Ground-state bootstrap of an anharmonic well in a magnetic field

A spinless particle of unit mass and charge moves in ℝ², with ħ = 1, in a uniform field B = 3 across the plane. H = ½(p − A)² + V, with A = ½B(−y, x) and
  V = (x² + y²) + 0.1(x² + y²)² + 0.5(x² + y²)³ − 3x.
Bound the ground energy E₀ on both sides.

Bounds, including those on V and trial energies, are rounded outwards (lower ones down, upper ones up). Widths, growth factors and percentages come from the printed numbers.

Expanded,
  H = 0.5p_x² + 0.5p_y² − 1.5xp_y + 1.5yp_x + 0.5x⁶ + 1.5x⁴y² + 1.5x²y⁴ + 0.5y⁶ + 0.1x⁴ + 0.2x²y² + 0.1y⁴ + 2.125x² + 2.125y² − 3x.
Means are averaged over the symmetry y → −y with complex conjugation. The equations of motion are
  i[H, x] = p_x + 1.5y
  i[H, y] = p_y − 1.5x
  i[H, p_x] = 1.5p_y − 3x⁵ − 6x³y² − 3xy⁴ − 0.4x³ − 0.4xy² − 4.25x + 3
  i[H, p_y] = −1.5p_x − 3x⁴y − 6x²y³ − 3y⁵ − 0.4x²y − 0.4y³ − 4.25y
and stationarity gives
  O = y: ⟨p_y⟩ − 1.5⟨x⟩ = 0
  O = p_x: 1.5⟨p_y⟩ − 3⟨x⁵⟩ − 6⟨x³y²⟩ − 3⟨xy⁴⟩ − 0.4⟨x³⟩ − 0.4⟨xy²⟩ − 4.25⟨x⟩ + 3 = 0
  O = xy: ⟨xp_y⟩ + ⟨yp_x⟩ − 1.5⟨x²⟩ + 1.5⟨y²⟩ = 0
  O = xp_x: ⟨p_x²⟩ + 1.5⟨xp_y⟩ + 1.5⟨yp_x⟩ − 3⟨x⁶⟩ − 6⟨x⁴y²⟩ − 3⟨x²y⁴⟩ − 0.4⟨x⁴⟩ − 0.4⟨x²y²⟩ − 4.25⟨x²⟩ + 3⟨x⟩ = 0
  O = yp_y: ⟨p_y²⟩ − 1.5⟨xp_y⟩ − 1.5⟨yp_x⟩ − 3⟨x⁴y²⟩ − 6⟨x²y⁴⟩ − 3⟨y⁶⟩ − 0.4⟨x²y²⟩ − 0.4⟨y⁴⟩ − 4.25⟨y²⟩ = 0
No operator lowers the ground energy, so ⟨O†[H, O]⟩ ≥ 0:
  O = x − iy: −⟨xp_y⟩ + ⟨yp_x⟩ + 1.5⟨x²⟩ + 1.5⟨y²⟩ + 1 ≥ 0
  O = p_x + ip_y: −1.5⟨p_x²⟩ − 1.5⟨p_y²⟩ + 3⟨x⁵p_y⟩ − 3⟨x⁴yp_x⟩ + 6⟨x³y²p_y⟩ − 6⟨x²y³p_x⟩ + 3⟨xy⁴p_y⟩ − 3⟨y⁵p_x⟩ + 0.4⟨x³p_y⟩ − 0.4⟨x²yp_x⟩ + 0.4⟨xy²p_y⟩ − 0.4⟨y³p_x⟩ + 4.25⟨xp_y⟩ − 4.25⟨yp_x⟩ − 3⟨p_y⟩ + 9⟨x⁴⟩ + 18⟨x²y²⟩ + 9⟨y⁴⟩ + 0.8⟨x²⟩ + 0.8⟨y²⟩ + 4.25 ≥ 0
  O = p_x − ip_y: 1.5⟨p_x²⟩ + 1.5⟨p_y²⟩ − 3⟨x⁵p_y⟩ + 3⟨x⁴yp_x⟩ − 6⟨x³y²p_y⟩ + 6⟨x²y³p_x⟩ − 3⟨xy⁴p_y⟩ + 3⟨y⁵p_x⟩ − 0.4⟨x³p_y⟩ + 0.4⟨x²yp_x⟩ − 0.4⟨xy²p_y⟩ + 0.4⟨y³p_x⟩ − 4.25⟨xp_y⟩ + 4.25⟨yp_x⟩ + 3⟨p_y⟩ + 9⟨x⁴⟩ + 18⟨x²y²⟩ + 9⟨y⁴⟩ + 0.8⟨x²⟩ + 0.8⟨y²⟩ + 4.25 ≥ 0
  O = p_x − ix: −⟨p_x²⟩ + 1.5⟨xp_y⟩ − 1.5⟨yp_x⟩ − 3⟨x⁶⟩ − 6⟨x⁴y²⟩ − 3⟨x²y⁴⟩ + 7.1⟨x⁴⟩ + 8.6⟨x²y²⟩ + 1.5⟨y⁴⟩ − 3.65⟨x²⟩ + 0.2⟨y²⟩ + 3⟨x⟩ + 2.625 ≥ 0
  O = p_y − iy: −⟨p_y²⟩ + 1.5⟨xp_y⟩ − 1.5⟨yp_x⟩ − 3⟨x⁴y²⟩ − 6⟨x²y⁴⟩ − 3⟨y⁶⟩ + 1.5⟨x⁴⟩ + 8.6⟨x²y²⟩ + 7.1⟨y⁴⟩ + 0.2⟨x²⟩ − 3.65⟨y²⟩ + 2.625 ≥ 0
Products of x and p are Weyl-ordered.

The lowest Landau level and V ≥ −1.591, which a sum of squares proves, give E₀ ≥ −0.091. With mixed moments, H equals 1.14 + v†Gv, where the positive pivots of G's Gaussian elimination show that it is a sum of squares:
  v = (p_y, ip_x, iy³, ix²y, x³, iy, x, 1), G = [0.5, −0.2467, −0.2624, −0.4782, 0, −1.028, −0.75, 0; −0.2467, 0.5, 0, 0, 0.2808, 0.75, 1.111, −0.462; −0.2624, 0, 0.5, 0.75, −0.0961, 0.05, 0.14, 0.1581; −0.4782, 0, 0.75, 1.5, −0.1752, 0.1, 0.2551, 0.2881; 0, 0.2808, −0.0961, −0.1752, 0.5, 0.1802, 0.05, 0; −1.028, 0.75, 0.05, 0.1, 0.1802, 2.9122, 2.018, −0.2963; −0.75, 1.111, 0.14, 0.2551, 0.05, 2.018, 3.4456, −1.5; 0, −0.462, 0.1581, 0.2881, 0, −0.2963, −1.5, 0.999], pivots ≈ 0.50, 0.38, 0.32, 0.35, 0.29, 0.011, 0.012, 0.027
So E₀ ≥ 1.14.

By themselves, squares O†O with O above weight 3 add nothing, since their leading terms can't cancel. They count in the rows that impose both ⟨O†O⟩ ≥ 0 and ⟨O†[H, O]⟩ ≥ 0. The weights are 1 for x and y and 3 for each momentum. The table has the least and greatest ⟨H⟩ that the constraints allow, for all O up to a weight, from exactly checked semidefinite duals. The width between them is relative to E₀ − min V ≈ 3.00.

constraints | free moments | lower | upper | width | seconds
squares only | 27 | 1.345 | none | — | 0.02
both, weight 3 | 27 | 1.345 | 1.70 | 0.12 | 0.06
both, weight 4 | 48 | 1.4037 | 1.4141 | 0.0035 | 0.2
both, weight 5 | 76 | 1.408372 | 1.40853 | 5.3×10⁻⁵ | 0.8
both, weight 6 | 106 | 1.40841590 | 1.40841654 | 2.1×10⁻⁷ | 3

A trial state with 46 oscillator states a mode gives E₀ ≤ 1.40841610. With constraints left out at weight 4, each bound's distance from the opposite end of the best interval, [1.40841590, 1.40841610], grows by the factor in brackets:

restriction | lower | upper
momenta appear in no product | 1.376 (×6.9) | 1.67 (×46)
no O above weight 3 mixes variables | 1.386 (×4.8) | 1.486 (×14)
⟨O†[H, O]⟩ ≥ 0 only to weight 3, stationarity kept | 1.3996 (×1.9) | 1.420 (×2.0)
⟨O†O⟩ only to weight 3 | 1.361 (×10) | 1.54 (×23)

With ⟨H⟩ at most the trial state's energy, the constraints bound other means, beside uncertified values.

mean of | certified at weight 4 | an optimum with squares only
L = xp_y − yp_x | [0.4360, 0.4422] | 0.45
x² + y² | [0.6201, 0.6238] | 0.63
x | [0.5355, 0.5388] | 0.54
x² − y² | [0.2560, 0.2593] | 0.26
(x² + y²)² | [0.6275, 0.6344] | 0.68

The trial states (x + iy)ᵐ exp(−(x² + y²)/4v) have energies
  m = 0: 0.25/v + 4.25v + 0.8v² + 24v³ ≤ 2.317 at v = 0.19
  m = 1: 0.5/v − 1.5 + 8.5v + 2.4v² + 96v³ ≤ 3.428 at v = 0.17
At B = 0, weight 4 and a trial state put the ground energy in [1.0037, 1.0129], so the diamagnetic shift is in [0.39551, 0.40472]. Keeping the zero-field state adds B²⟨x² + y²⟩/8 ≈ 0.718, which is 77% above the shift's upper bound. In other fields, at weight 4:

B | E₀ | ⟨xp_y − yp_x⟩
1.5 | [1.109, 1.123] | [0.1987, 0.2046]
4.5 | [1.8389, 1.8460] | [0.7280, 0.7340]
6 | [2.3687, 2.3732] | [1.0736, 1.0790]